Ground state of 7 particles with the Coulomb repulsion 1/r on a prolate spheroid

7 identical classical particles lie on the spheroid ρ² + (z/3)² = 1 (ρ is the distance from the z axis). Each of the 21 pairs adds v = 1/r, with r the straight-line distance. Enclose the lowest energy E₀ over all configurations.

Bounds are rounded outwards (lower ones down, upper ones up). Gaps come from the printed bounds, and shares of the gap are rounded so that they add up.

The tangent in r² at r = 4.58 gives v ≥ 0.32751 − 0.0052045r² (rounded outwards). All points lie in a ball of squared radius 9, so Σ_pairs r² ≤ 441, and E₀ ≥ 4.58. A regular 7-gon at ρ = 1 has the distances 0.868, 1.564, 1.95. Unrounded, they give v = 1.152, 0.6395, 0.5129, so E₀ ≤ 16.14.

The best of 600 numerical descents (point group C2), with its particles grouped by place on the meridian, and with distances and energies from the unrounded positions:
particles | ρ | z | azimuths φ (°) | nearest r
1 | 0.077 | 2.991 | 0 | 1.524
1 | 0.812 | 1.752 | 168 | 1.524
1 | 0.927 | 1.127 | 317 | 1.787
1 | 1 | 0 | 83 | 2.057
1 | 0.927 | −1.127 | 210 | 1.787
1 | 0.812 | −1.752 | 358 | 1.524
1 | 0.077 | −2.991 | 167 | 1.524
Pairs between rows add 8.3083. The total, verified and rounded up, gives E₀ ≤ 8.3083.

Let K(x, x′) = Σ_m K_m(s, s′) cos m(φ − φ′), s being the place on the meridian. If each K_m is a positive semidefinite form in a few functions of s, then Σ_ij K, with i = j included, is a sum of squares. Subtracting it and sharing the one-body terms among the pairs gives E₀ ≥ 21 min [v − 2K(x, x′) + W(x) + W(x′)] with W = −K(x, x)/6. With functions adapted to the trial configuration above, a semidefinite program picks K at sampled positions, and the minimum is then bounded rigorously on small cells that cover all positions. Its dual, the relaxed optimum, is a pair distribution that no configuration need have. The table gives its (uncertified) particle count and mean z in zones cut midway between the rows above, omitting zones with under 0.01 and merging neighbours whose means nearly coincide. Gaps are relative to 7a|v′(a)| = 4.61, with a = 1.52 the median nearest distance.
functions for m = 0, 1, … | relaxed optimum | lower bound | gap | seconds
4 1 | 2.12 at 2.99, 1.16 at 0.93, 0.45 at −0.02, 1.16 at −0.93, 2.11 at −2.99 | 7.13 | 26% | 4.8
6 2 | 1.43 at 2.98, 0.51 at 1.82, 1.45 at 0.88, 0.23 at −0.04, 1.44 at −0.89, 0.4 at −1.65, 1.54 at −2.95 | 8.030 | 6.0% | 6.4
7 5 2 | 1.12 at 2.99, 1.06 at 1.68, 0.92 at 0.95, 0.8 at ≈0, 0.92 at −0.95, 1.06 at −1.68, 1.12 at −2.99 | 8.2404 | 1.5% | 8.5
10 8 5 3 | 1.01 at 2.99, 1.33 at 1.66, 0.66 at 0.95, 1 at ≈0, 0.66 at −0.95, 1.34 at −1.66, 1 at −2.99 | 8.2977 | 0.23% | 8.9
13 11 9 7 5 2 | 1 at 2.99, 1.24 at 1.66, 0.69 at 1.12, 1.14 at ≈0, 0.7 at −1.12, 1.23 at −1.66, 1 at −2.99 | 8.3043 | 0.087% | 11

Of the best kernel's gap of 0.0040 (with shares from unrounded values), 44% is the trial's Σ_ij K, led by m = 3 (35%) and m = 4 (5%). Passing from sampled positions to whole cells loses 24%, and the rest is pairs above the minimum.

The number n of particles with |z| < 3 cos(11π/32) ≈ 1.414 is 3 in the trial and 2.41 in the best kernel's relaxed optimum. Adding up the table's zones by their means would give 2.53, but the cut runs through a zone. Once n is fixed, pairs with two, one or no particles there can have separate minima. For n = 3 a new kernel gives 3 × 0.3957575 + 12 × 0.3955043 + 6 × 0.3952234 ≥ 8.3046. One more kernel is made for n = 0 to 2 together and one for n = 4 to 7 together (35 s in all), and each n takes the best bound from any kernel, the earlier ones included:
n | E, at least
0 | 8.3063
1 | 8.3056
2 | 8.3044
3 | 8.3046
4 | 8.3075
5 | 8.3143
6 to 7 | 8.3200
Bounds above 8.3083 rule out all but n = 0 to 4 for a ground state. In all, 8.3044 ≤ E₀ ≤ 8.3083, a gap of 0.085% against the tangent's 81%.